Bounds on BeLiH⁶⁺ (line with spacings R and 3R/2, R = 1 bohr) carried over from other molecules

Two electrons move in the continuum around fixed nuclei: H, Li and Be lie on a line in that order, with spacings R and 3R/2, where R = 1. In atomic units Ĥ = h₁ + h₂ + 1/r₁₂, with h = −∇²/2 − 1/r_H − 3/r_Li − 4/r_Be. Energies omit the nuclear repulsion, 3/1 + 12/1.5 + 4/2.5 = 12.6. The point group is C∞v, of whose rotations about the z axis only multiples of 45° are used to sort the states. How well do certified results for other charges and sizes bound the energy E of its lowest singlet and triplet, with no new integral?

Bounds are rounded outwards (lower ones down, upper ones up), with L/κ and its weighted sum rounded down. Percentages come from the printed numbers.

Let another molecule have the certified lower bound L, and fit on some of these centres when enlarged κ times. Scaling gives κT − ΣZ/r + 1/r₁₂ ≥ L/κ with its charges Z, where T is the kinetic energy. From a library of solved molecules of comparable charge and size, a linear program picks some, with weights w that use no more repulsion than Ĥ has (Σw ≤ 1), and leave a share t = 1 − Σwκ ≥ 0 of T. If charges totalling z are still missing, they and tT are bounded like a hydrogenic atom, which costs z²/t for singlets and 5z²/(8t) for triplets. Then E is at least Σ wL/κ less that cost. Each row names a molecule, its charges and the centres that it is put on, and κ is the first two centres' distance here over that in the molecule (rounded up if irrational).

singlets of diatomics | L | κ | Z at H | Z at Li | Z at Be | L/κ | w
Li₂⁴⁺ (3, 3) on Li, Be | −11.539 | 1.5/2 = 0.75 | 0 | 3 | 3 | −15.386 | 0.2
Be₂⁶⁺ (4, 4) on Li, Be | −20.757 | 1.5/1.5 = 1 | 0 | 4 | 4 | −20.757 | 0.6
B₂⁸⁺ (5, 5) on H, Be | −29.508 | 2.5/2 = 1.25 | 5 | 0 | 5 | −23.607 | 0.2
weighted sum |  | 1 | 1 | 3 | 4 | −20.2528 | 1

No charge is missing, so E ≥ −20.2528.

singlets of up to three centres | L | κ | Z at H | Z at Li | Z at Be | L/κ | w
LiHeH⁴⁺ (1, 2, 3) on H, Li, Be | −10.180 | 1/1.25 = 0.8 | 1 | 2 | 3 | −12.725 | 1/3
BeHe₂⁶⁺ (2, 2, 4) on H, Li, Be | −17.982 | 1/1 = 1 | 2 | 2 | 4 | −17.982 | 1/3
B₂⁸⁺ (5, 5) on Li, Be | −32.327 | 1.5/1.25 = 1.2 | 0 | 5 | 5 | −26.940 | 1/3
weighted sum |  | 1 | 1 | 3 | 4 | −19.2157 | 1

No charge is missing, so E ≥ −19.2157. From above, the library's best singlet trial function for this shape, that of BeHe₂⁶⁺ (2, 2, 4) on H, Li, Be, with κ = 1, has T ≤ 13.417, 1/r₁₂ ≤ 2.147 and Σ1/r ≥ 0.820 at H, 1.397 at Li and 7.276 at Be, so E ≤ 13.417 + (2.147 − 0.820 − 3·1.397 − 4·7.276) ≤ −18.551.

triplets of diatomics | L | κ | Z at H | Z at Li | Z at Be | L/κ | w
Li₂⁴⁺ (3, 3) on Li, Be | −11.508 | 1.5/2 = 0.75 | 0 | 3 | 3 | −15.344 | 0.2
Be₂⁶⁺ (4, 4) on Li, Be | −20.686 | 1.5/1.5 = 1 | 0 | 4 | 4 | −20.686 | 0.6
B₂⁸⁺ (5, 5) on H, Be | −29.508 | 2.5/2 = 1.25 | 5 | 0 | 5 | −23.607 | 0.2
weighted sum |  | 1 | 1 | 3 | 4 | −20.2018 | 1

No charge is missing, so E ≥ −20.2018.

triplets of up to three centres | L | κ | Z at H | Z at Li | Z at Be | L/κ | w
LiHeH⁴⁺ (1, 2, 3) on H, Li, Be | −9.729 | 1/1.25 = 0.8 | 1 | 2 | 3 | −12.162 | 5/9
BeHe₂⁶⁺ (2, 2, 4) on H, Li, Be | −16.186 | 1/1 = 1 | 2 | 2 | 4 | −16.186 | 1/9
Li₂He⁶⁺ (2, 3, 3) on H, Li, Be | −15.203 | 1/1 = 1 | 2 | 3 | 3 | −15.203 | 1/9
NC¹¹⁺ (7, 6) on Be, Li | −54.574 | 1.5/1 = 1.5 | 0 | 6 | 7 | −36.383 | 2/9
weighted sum |  | 1 | 1 | 3 | 4 | −18.3295 | 1

No charge is missing, so E ≥ −18.3295. From above, the library's best triplet trial function for this shape, that of LiHeH⁴⁺ (1, 2, 3) on H, Li, Be, with κ = 0.8, has T ≤ 6.708, 1/r₁₂ ≤ 0.524 and Σ1/r ≥ 1.166 at H, 2.589 at Li and 3.538 at Be, so E ≤ 6.708/0.8² + (0.524 − 1.166 − 3·2.589 − 4·3.538)/0.8 ≤ −17.720.

Solving this system directly shows the losses. In brackets is each bound's distance from the direct upper bound, relative to the ionization energy (the ion's ground energy, from a separate trial function, less this level's upper bound: −10.429 + 18.621 = 8.192 for ¹Σ⁺, −10.429 + 17.885 = 7.456 for ³Σ⁺):

spin | direct enclosure | direct, without electron repulsion | carried lower bounds | carried upper bound
singlet | [−18.621756, −18.621634] | −20.872 (27%) | −20.2528 (20%), −19.2157 (7.3%) | −18.551 (0.86%)
triplet | [−17.8856793, −17.8856502] | −18.580 (9.3%) | −20.2018 (31%), −18.3295 (6.0%) | −17.720 (2.2%)

The carried bounds alone put the triplet at least 0.2215 above the singlet.